A local energy with a node for a sech-type well on the line

(a) A particle on the line has H = −d²/dx² + V with V = −36 sech²x − 6 sech⁴x (ħ²/2m = 1). E₀ < E₁ < … are its levels among even states. Bound the excited level E₁.
(b) As in (a), with V = −36 sech²x − 16 sech⁴x.

Bounds are rounded outwards (lower ones down, upper ones up). Gaps and percentages come from the rounded numbers as printed.

(a) Put y = sech²x ∈ (0, 1], so that y′ = −2y tanh x, tanh²x = 1 − y and V = −36y − 6y².

Let ξ = P exp(−∫W dx) have one node in x > 0. States that vanish at ξ's node form a subspace of codimension one, on which Barta's argument works on each side, so E₁ ≥ inf U with U = Hξ/ξ = V + W′ − W² + (2WP′ − P″)/P. W is chosen to cancel the pole, and primes mean d/dx.

Take P = y − 10/11 and W = 4 tanh x. Then
  2WP′ − P″ = 22y² − 20y = 22y(y − 10/11)
  V + W′ − W² = −16 − 16y − 6y²
  U = −16 + 6y − 6y²
  U + 16 = 6y − 6y² = 6y(1 − y) ≥ 0
so E₁ ≥ −16.

Upper bound. The eigenvalues of H on any two-dimensional subspace, its Ritz values, lie above E₀ and E₁ in turn. Take φ = sech⁴x and the orthogonal χ = (y − 8/9)φ. Matrix elements are taken as (g, Hh) = ∫(g′h′ + Vgh). Averaging over the normalized φ², ⟨yⁿ⁺¹⟩/⟨yⁿ⟩ = 2(n + 4)/(2n + 9), so ⟨y⟩ = 8/9, ⟨y²⟩ = 80/99, ⟨y³⟩ = 320/429 and ⟨y⁴⟩ = 896/1287. Then
  (φ, Hφ) = ⟨16 − 52y − 6y²⟩ = 16 − 416/9 − 160/33 = −3472/99
  (φ, Hχ) = ⟨−128/9 + 632y/9 − 164y²/3 − 6y³⟩ = −128/9 + 5056/81 − 13120/297 − 640/143 = −5248/11583
  (χ, Hχ) = ⟨1024/81 − 6784y/81 + 3724y²/27 − 184y³/3 − 6y⁴⟩ = 1024/81 − 54272/729 + 297920/2673 − 58880/1287 − 1792/429 = −2624/9477
  ‖χ‖² = ⟨64/81 − 16y/9 + y²⟩ = 64/81 − 128/81 + 80/99 = 16/891
The Ritz values solve (E + 3472/99)(E + 1804/117) = 1721344/150579, so E₀ ≤ −3610/143 − √((12646/1287)² + 1721344/150579) < −35.636 and E₁ ≤ −3610/143 + √((12646/1287)² + 1721344/150579) < −14.853.

So −16.000 ≤ E₁ ≤ −14.853, a gap of 5.5% of the spacing E₁ − E₀ (20.8). Numerically (uncertified) E₁ ≈ −14.8581. On the same scale the lower bound misses it by 5.5%, and the upper by 0.025%.

(b) Put y = sech²x ∈ (0, 1], so that y′ = −2y tanh x, tanh²x = 1 − y and V = −36y − 16y².

Take P = y − 23/25 and W = (19/4) tanh x. Then
  2WP′ − P″ = 25y² − 23y = 25y(y − 23/25)
  V + W′ − W² = −361/16 − 139y/16 − 16y²
  U = −361/16 + 261y/16 − 16y²
  U + 113/5 = 3/80 + 261y/16 − 16y² = y(261/16 − 16y) + 3/80 ≥ 0
so E₁ ≥ −113/5 = −22.6.

Upper bound. Take φ = sech⁵x and the orthogonal χ = (y − 10/11)φ. Averaging over the normalized φ², ⟨yⁿ⁺¹⟩/⟨yⁿ⟩ = 2(n + 5)/(2n + 11), so ⟨y⟩ = 10/11, ⟨y²⟩ = 120/143, ⟨y³⟩ = 112/143 and ⟨y⁴⟩ = 1792/2431. Then
  (φ, Hφ) = ⟨25 − 61y − 16y²⟩ = 25 − 610/11 − 1920/143 = −6275/143
  (φ, Hχ) = ⟨−250/11 + 995y/11 − 621y²/11 − 16y³⟩ = −250/11 + 9950/121 − 74520/1573 − 1792/143 = −632/1573
  (χ, Hχ) = ⟨2500/121 − 13800y/121 + 19949y²/121 − 615y³/11 − 16y⁴⟩ = 2500/121 − 138000/1331 + 2393880/17303 − 68880/1573 − 28672/2431 = −5724/22627
  ‖χ‖² = ⟨100/121 − 20y/11 + y²⟩ = 100/121 − 200/121 + 120/143 = 20/1573
The Ritz values solve (E + 6275/143)(E + 18603/935) = 99856/7865, so E₀ ≤ −35237/1105 − √((145768/12155)² + 99856/7865) < −44.399 and E₁ ≤ −35237/1105 + √((145768/12155)² + 99856/7865) < −19.378.

So −22.600 ≤ E₁ ≤ −19.378, a gap of 13% of the spacing E₁ − E₀ (25.0). Numerically (uncertified) E₁ ≈ −19.3883. On the same scale the lower bound misses it by 13%, and the upper by 0.041%.